Sums of squares for the gap of a spin-1 chain with a polarized valence bond

On an infinite chain with the spin-1 states |+⟩, |0⟩, |−⟩, Ω has amplitudes ⋯A(s₁)A(s₂)⋯, where
A(+) = [[0,2], [0,0]]
A(0) = [[1,0], [0,−2]]
A(−) = [[0,0], [−1,0]]
In H = Σhᵢ, each h projects 2 adjacent sites on the kernel of their density matrix in Ω. Bound the bulk gap Δ.

All bounds are rounded outwards (lower ones down, upper ones up). The percentage width comes from the printed bounds, as does the percentage after “at least”, which is rounded down.

The entries of A(s₁)A(s₂) give the 2-site states that occur in Ω:
(1,1): −2|+−⟩ + |00⟩
(1,2): −4|+0⟩ + 2|0+⟩
(2,1): 2|0−⟩ − |−0⟩
(2,2): 4|00⟩ − 2|−+⟩
They span 4 of 9 dimensions. Products of length 2 span all 2×2 matrices and 3 sites have exactly 4 zero-energy states. So on any longer stretch those differ only by their end indices, and Ω is the infinite chain's only one. The range of h, split into the parts P that it does not mix, is the orthogonal complement, spanned by these orthogonal vectors (squared norms in brackets):
P₁: φ₁ = |++⟩ (1)
P₂: φ₂ = |−−⟩ (1)
P₃: φ₃ = |+0⟩ + 2|0+⟩ (5)
P₄: φ₄ = |+−⟩ + 2|00⟩ + 4|−+⟩ (21)
P₅: φ₅ = |0−⟩ + 2|−0⟩ (5)

The transfer map E(X) = ΣA(s)XA(s)ᵀ is [[1,4], [1,4]] on X₁₁,X₂₂ and −2 on X₁₂ (likewise transposed). From (x + 2)²x(x − 5) = 0 its top eigenvalue is λ = 5, with left eigenvector L = diag(1, 4) and right R = diag(1, 1). The next in modulus is −2, so the correlation length is 1.09.

Upper bound. Superpose, with phases zˣ = e^(ikx), the states in which site x has B in place of A, where B(+) = 0, B(0) = e₁₂, B(−) = −e₂₂ in matrix units eᵢⱼ. A term of H feels only the copies with B under it, and each φ with N ≠ 0 contributes:
φ | N = ⟨φ|BA + zAB⟩ | tr(N†LNR)/‖φ‖²
φ₂ | e₂₁ | 4
φ₄ | −4e₁₂ | 16/21
φ₅ | −e₁₁ + 4e₂₂ | 13
The sum 373/21, over λ²tr(LR) = 125, is the energy per site: 373/2625 at k = π. Copies 0,1,2,3 sites apart overlap by 1/5, −2/25, 4/125, −8/625, and the Fourier sum of all overlaps is the squared norm per site, 7/15. So Δ ≤ 0.305. The single mode Σₓe^(ikx)(Oₓ − ⟨O⟩)Ω with O = |0⟩⟨+| and k = π gives 0.439. Optimizing B on 1, 2, 3, 4, 5 sites (8, 24, 72, 216, 648 parameters, 2 s) gives Δ ≤ 0.3043, 0.30043, 0.30018, 0.30016, 0.30016 at k = π.

A short certificate, checked exactly, is M = {h₁,h₂} + ΣᵢΣ_P aᵢ(P) Pᵢ ≥ 0, where h = ΣP:
P | a₁, a₂ | 1 − Σa
P₁ | 0.43, 0.37 | 0.2
P₂ | 0.37, 0.43 | 0.2
P₃ | 0.42, 0.38 | 0.2
P₄ | 0.4, 0.4 | 0.2
P₅ | 0.38, 0.42 | 0.2
The anticommutators have total weight 1 at distance 1, as in H², and farther terms commute and have products ≥ 0. So the translates of M add up to at most H² − 0.2H, and Δ ≥ 0.2.

Lower bounds. Let εₘ be the least nonzero level of m consecutive terms with open ends. Terms more than 1 apart commute, so their products are ≥ 0, and ‖h‖ ≤ 1. Squaring the block and adding its translates, as Knabe did, then gives Δ ≥ (mεₘ − 1)/(m − 1). Gosset and Mozgunov's weights j(m + 1 − j) on the terms give (28/27)(ε₆ − 3/28) at m = 6. More flexibly, a semidefinite program makes Σᵢⱼhᵢhⱼ/(m − |i − j|) − γΣhᵢ/m + Y⊗1 − 1⊗Y ≥ 0 on the block, where Y acts on the excited states of m − 1 terms, within each class of strings that they connect. Over all translates Y cancels and only distant products are missing, so H² ≥ γH and Δ ≥ γ.
m | largest matrix | εₘ ≥ | Knabe | Gosset–Mozgunov | unknowns in Y | γ | seconds
2 | 7 | 3/5 | 1/5 | 1/5 | 5 | 0.201 | 0.04
3 | 19 | 0.4670 | 0.2005 | 0.231 | 59 | 0.285 | 0.08
4 | 51 | 0.4082 | 0.210 | 0.247 | 525 | 0.2974 | 0.4
5 | 141 | 0.3765 | 0.220 | 0.255 | 4407 | 0.29974 | 19
6 | 393 | 0.3572 | 0.228 | 0.259 | – | not run | 0.3

What mattered at m = 4. Each version of that inequality is limited by a worst block state (uncertified), whose products at distance 0, 1, … add up to about the best γ, in units of its energy. With Y = 0 it has 14, 36, 36, 14% of its energy on successive terms (averaged over degenerate states), whereas Y forces equal shares.
version | % of its energy in the leading parts of h | products by distance | γ
Y = 0 | P₃: 31.3, P₅: 31.3, P₁: 17.2, P₂: 17.2, the rest: 3.0 | 1.000, −0.796, 0.012, 0.0003 | 0.216
no products beyond distance 1 | P₃: 33, P₅: 33, P₁: 13, P₂: 13, the rest: 7 (100% in all before rounding) | 1.000, −0.740 | 0.260
full | P₃: 35.2, P₅: 35.2, P₁: 12.4, P₂: 12.4, the rest: 4.8 | 1.000, −0.713, 0.011, 0.0004 | 0.2974
The best trial state puts 12, 12, 36, 4, 36% of its energy in P₁, P₂, P₃, P₄, P₅ (averaged over 2 degenerate ones).

So 0.29974 ≤ Δ ≤ 0.30016, a width of 0.14% of the upper bound. The level ε₆ exceeds Δ by at least 19%. A ring of 9 sites has gap 0.340 (uncertified), but these bounds are for the infinite chain.